Ising model on the tetragonal lattice of chains, with J₁, J₂, J₃, J₄ and h

The infinite tetragonal lattice of chains consists of the integer points (x, y, z), with metric R² = 3x² + 3y² + z². Each site has a spin σ = ±1, and H = Σ J σᵢσⱼ − Σ h σᵢ, counting each pair once, with couplings labelled by symmetry class.

class | R² | example | pairs per site
1 | 1 | (0,0,0) to (0,0,1) | 1
2 | 3 | (0,0,0) to (1,0,0) | 2
3 | 4 | (0,0,0) to (1,0,1), Δz = ±1 | 4
4 | 6 | (0,0,0) to (1,1,0) | 2

Bound the ground-state energy per site, E₀, for (J₁, J₂, J₃, J₄, h) = (3, 2, 2, 1, 2), (4, 2, 1, 1, 18), (10, 5, −1, 2, 38), (4, 1, 1, −1, 14), (3, −1, 1, 1, 14) and (−3, 1, 2, 1, 19).

With spatial averages M = ⟨σ⟩ and C = ⟨σᵢσⱼ⟩, the energy per site is E = J₁C₁ + 2J₂C₂ + 4J₃C₃ + 2J₄C₄ − hM. An inequality that holds in every state of a small cluster can be averaged over all the cluster's symmetry images. That makes it a linear constraint on these moments in any configuration, periodic or not. Below, a, b, c, … are the values on a cluster's sites, in order, and brackets give the classes of their pairs. Each step adds a constraint that the last optimum violates, and minimizes E again. The steps were picked from a wider search, with the final certificate known.

For (3, 2, 2, 1, 2), E = −2M + 3C₁ + 4C₂ + 8C₃ + 2C₄. Term by term, E ≥ −19 at the moments (M, C₁, C₂, C₃, C₄) = (1, −1, −1, −1, −1).
On the pair a (0,0,0), b (1,0,0) [in class 2], L₁ = ⟨(1−a)(1−b)⟩ = 1 − 2M + C₂ ≥ 0. It was −2 at the last optimum; now linear programming gives E ≥ −17 at (0, −1, −1, −1, −1).
On the right triangle a (0,0,0), b (1,0,0), c (0,0,1) [ac in class 1; ab in 2; bc in 3], ⟨(a+b+c)²⟩ = 3 + 2C₁ + 2C₂ + 2C₃ ≥ 1, as the sum is odd, so L₂ = 1 + C₁ + C₂ + C₃ ≥ 0. It was −2; now E ≥ −11 at (1, −1, 1, −1, −1).
On (0,0,0), (0,0,1) [in class 1], L₃ = ⟨(1−a)(1−b)⟩ = 1 − 2M + C₁ ≥ 0. It was −2, but (1/2, 0, 0, −1, −1) still reaches −11.
On (1,0,0), (0,1,0), (0,0,1) [ac, bc in 3; ab in 4], (a+b+c)² ≥ 1 gives L₄ = 1 + 2C₃ + C₄ ≥ 0. It was −2; now E ≥ −7 at (1/2, 0, 0, −1, 1).
The certificate is E + 7 = L₁ + 3L₂ + 2L₄ + (1 + C₃), in which no term is negative. From above, a search of periodic cells suggests σ = −1 only where x + y ≡ 0 mod 2 (2-site cell). Per cell 0 of 2, 4 of 4, 8 of 8 and 0 of 4 pairs are antiparallel, and the moments are (0, 1, −1, −1, 1), so E₀ = −7.
Relative to the ordering energy (a uniformly random configuration’s energy minus this one’s), 7, the gap went 171%, 143%, 57%, 57%, 0, and dropping one constraint reopens it to 29% (L₁), 86% (L₂) or 57% (L₄). The simpler choice of σ = +1 everywhere has moments (1, 1, 1, 1, 1), so the certificate's nonzero terms are L₂ = 4, L₄ = 4 and 1 + C₃ = 2, and it lies 3·4 + 2·4 + 2 = 22 above the lower bound.

For (4, 2, 1, 1, 18), E = −18M + 4C₁ + 4C₂ + 4C₃ + 2C₄. With L₁ to L₄, E ≥ −12 at (1, 1, 1, −1, 1).
On (0,0,0), (1,0,1) [in class 3], L₅ = ⟨(1−a)(1−b)⟩ = 1 − 2M + C₃ ≥ 0. It was −2; now E ≥ −11 at (1/2, 0, 0, 0, −1).
On (0,0,0), (1,1,0) [in class 4], L₆ = ⟨(1−a)(1−b)⟩ = 1 − 2M + C₄ ≥ 0. It was −1; now E ≥ −32/3 at (1/3, −1/3, −1/3, −1/3, −1/3).
On the rectangle a (0,0,0), b (1,0,0), c (0,0,1), d (1,0,1) [ac, bd in 1; ab, cd in 2; ad, bc in 3], ⟨(a+b+c+d−1)²⟩ = 5 − 8M + 4C₁ + 4C₂ + 4C₃ ≥ 1, so L₇ = 1 − 2M + C₁ + C₂ + C₃ ≥ 0. It was −2/3; now E ≥ −9 at (1/2, 0, 0, 0, 0).
The certificate is E + 9 = (3/2)L₁ + (3/2)L₃ + (3/2)L₅ + 2L₆ + (5/2)L₇. Take σ = −1 only at (0,0,0), with periods (0,0,2), (1,1,1), (1,−1,1) (4-site cell). Per cell 2 of 4, 4 of 8, 8 of 16 and 4 of 8 pairs are antiparallel, which matches the optimum, so E₀ = −9.
Relative to the ordering energy, 9, the gap went 33%, 22%, 19%, 0, and dropping one constraint reopens it to 33% (L₁), 33% (L₃), 33% (L₅), 22% (L₆) or 19% (L₇). For general couplings the multipliers are (4J₂ + h − 2J₁ − 8J₃ − 4J₄)/4 on L₁, (2J₁ − 4J₂ − 8J₃ − 4J₄ + h)/4 on L₃, (8J₃ + h − 2J₁ − 4J₂ − 4J₄)/4 on L₅, 2J₄ on L₆ and (2J₁ + 4J₂ + 8J₃ + 4J₄ − h)/4 on L₇. Varying h alone, the proof holds for 12 ≤ h ≤ 28. Below 12 the structure is beaten by σ = −1 only where y + z ≡ 0 mod 2 (2-site cell), with moments (0, −1, 0, 0, −1). Above 28 it is beaten by σ = +1 everywhere, with moments (1, 1, 1, 1, 1).

For (10, 5, −1, 2, 38), E = −38M + 10C₁ + 10C₂ − 4C₃ + 4C₄. With L₁ to L₇, E ≥ −28 at (0, −1, −1, 1, −1).
On the sites of L₄, (a+b−c)² ≥ 1 gives L₈ = 1 − 2C₃ + C₄ ≥ 0. It was −2; now E ≥ −22 at (1/3, −1/3, −1/3, 1/3, −1/3).
On the square a (0,0,0), b (1,0,0), c (0,1,0), d (1,1,0) [ab, ac, bd, cd in 2; ad, bc in 4], ⟨(a+b+c+d−1)²⟩ = 5 − 8M + 8C₂ + 4C₄ ≥ 1, so L₉ = 1 − 2M + 2C₂ + C₄ ≥ 0. It was −2/3; now E ≥ −21 at (1/2, 0, 0, 1/2, 0).
The certificate is E + 21 = 7L₁ + 10L₃ + (1/2)L₆ + 2L₈ + (3/2)L₉. Take σ = −1 only at (0,0,0), with periods (1,0,1), (0,0,2), (0,2,0) (4-site cell). Per cell 2 of 4, 4 of 8, 4 of 16 and 4 of 8 pairs are antiparallel, which matches the optimum, so E₀ = −21.
Relative to the ordering energy, 21, the gap went 33%, 4.8%, 0, and dropping one constraint reopens it to 33% (L₁), 81% (L₃), 1.6% (L₆), 9.5% (L₈) or 4.8% (L₉). For general couplings the multipliers are (h − 2J₁ − 4J₃ − 4J₄)/2 on L₁, J₁ on L₃, (4J₃ + 4J₄ + h − 2J₁ − 4J₂)/4 on L₆, −2J₃ on L₈ and (2J₁ + 4J₂ + 4J₃ + 4J₄ − h)/4 on L₉. Varying J₂ alone, the proof holds for 7/2 ≤ J₂ ≤ 11/2. Below 7/2 the structure is beaten by σ = +1 everywhere, with moments (1, 1, 1, 1, 1). Above 11/2 it is beaten by σ = −1 only where x + y + z ≡ 0 mod 2 (2-site cell), with moments (0, −1, −1, 1, 1).

For (4, 1, 1, −1, 14), E = −14M + 4C₁ + 2C₂ + 4C₃ − 2C₄. With L₁ to L₉, E ≥ −9 at (1/2, 0, 0, 0, 1).
The certificate is E + 9 = (1/2)L₁ + (5/2)L₃ + (5/2)L₅ + (3/2)L₇ + 2(1 − C₄). Take σ = −1 only where 2x + 2y + z ≡ 0 mod 4 (4-site cell). Per cell 2 of 4, 4 of 8, 8 of 16 and 0 of 8 pairs are antiparallel, which matches the optimum, so E₀ = −9.
Relative to the ordering energy, 9, dropping one constraint reopens the gap to 3.7% (L₁), 56% (L₃), 56% (L₅) or 11% (L₇). As C₂ = (1/2)L₁ − (1/2)L₃ − (1/2)L₅ + (1/2)L₇, any configuration within ε of E₀ has −(1/5)ε ≤ C₂ ≤ ε.

For (3, −1, 1, 1, 14), E = −14M + 3C₁ − 2C₂ + 4C₃ + 2C₄. With L₁ to L₉, E ≥ −29/3 at (1/3, −1/3, 1, −1/3, −1/3).
On (0,0,0), (1,0,0), (0,1,0) [ab, ac in 2; bc in 4], (b+c−a)² ≥ 1 gives L₁₀ = 1 − 2C₂ + C₄ ≥ 0. It was −4/3; now E ≥ −25/3 at (1/3, −1/3, 1/3, −1/3, −1/3).
On the tetrahedron a (0,0,0), b (1,1,0), c (1,0,1), d (0,1,1) [ac, ad, bc, bd in 3; ab, cd in 4], ⟨(a+b+c+d−1)²⟩ = 5 − 8M + 8C₃ + 4C₄ ≥ 1, so L₁₁ = 1 − 2M + 2C₃ + C₄ ≥ 0. It was −2/3; now E ≥ −8 at (1/2, 0, 1/2, 0, 0).
The certificate is E + 8 = 3L₃ + 3L₅ + (1/2)L₆ + L₁₀ + (1/2)L₁₁. Take σ = −1 only where 2y + z ≡ 0 mod 4 (4-site cell). Per cell 2 of 4, 2 of 8, 8 of 16 and 4 of 8 pairs are antiparallel, which matches the optimum, so E₀ = −8.
Relative to the ordering energy, 8, the gap went 21%, 4.2%, 0, and dropping one constraint reopens it to 63% (L₃), 38% (L₅), 4.2% (L₆), 13% (L₁₀) or 4.2% (L₁₁). As C₃ = −(1/2)L₆ + (1/2)L₁₁, any configuration within ε of E₀ has −ε ≤ C₃ ≤ ε.

For (−3, 1, 2, 1, 19), E = −19M − 3C₁ + 2C₂ + 8C₃ + 2C₄. With L₁ to L₁₁, E ≥ −25/2 at (1/2, 1, 0, 0, 0).
The certificate is E + 25/2 = 2L₁ + (11/2)L₅ + (3/4)L₆ + (5/4)L₁₁ + 3(1 − C₁). Take σ = −1 only at (0,0,0), with periods (0,0,1), (2,0,0), (0,2,0) (4-site cell). Per cell 0 of 4, 4 of 8, 8 of 16 and 4 of 8 pairs are antiparallel, which matches the optimum, so E₀ = −25/2.
Relative to the ordering energy, 25/2, dropping one constraint reopens the gap to 44% (L₅), 4.0% (L₆) or 1.3% (L₁₁). Dropping just L₁ costs nothing. For general couplings the multipliers are 2J₂ on L₁, (h − 4J₂ − 4J₄)/2 on L₅, (4J₄ + h − 4J₂ − 8J₃)/4 on L₆, (4J₂ + 8J₃ + 4J₄ − h)/4 on L₁₁ and −J₁ on (1 − C₁). Varying h alone, the proof holds for 16 ≤ h ≤ 24. Below 16 the structure is beaten by σ = −1 only where x + y ≡ 0 mod 2 (2-site cell), with moments (0, 1, −1, −1, 1). Above 24 it is beaten by σ = +1 everywhere, with moments (1, 1, 1, 1, 1).

The searches whose results were kept took 0.5 s.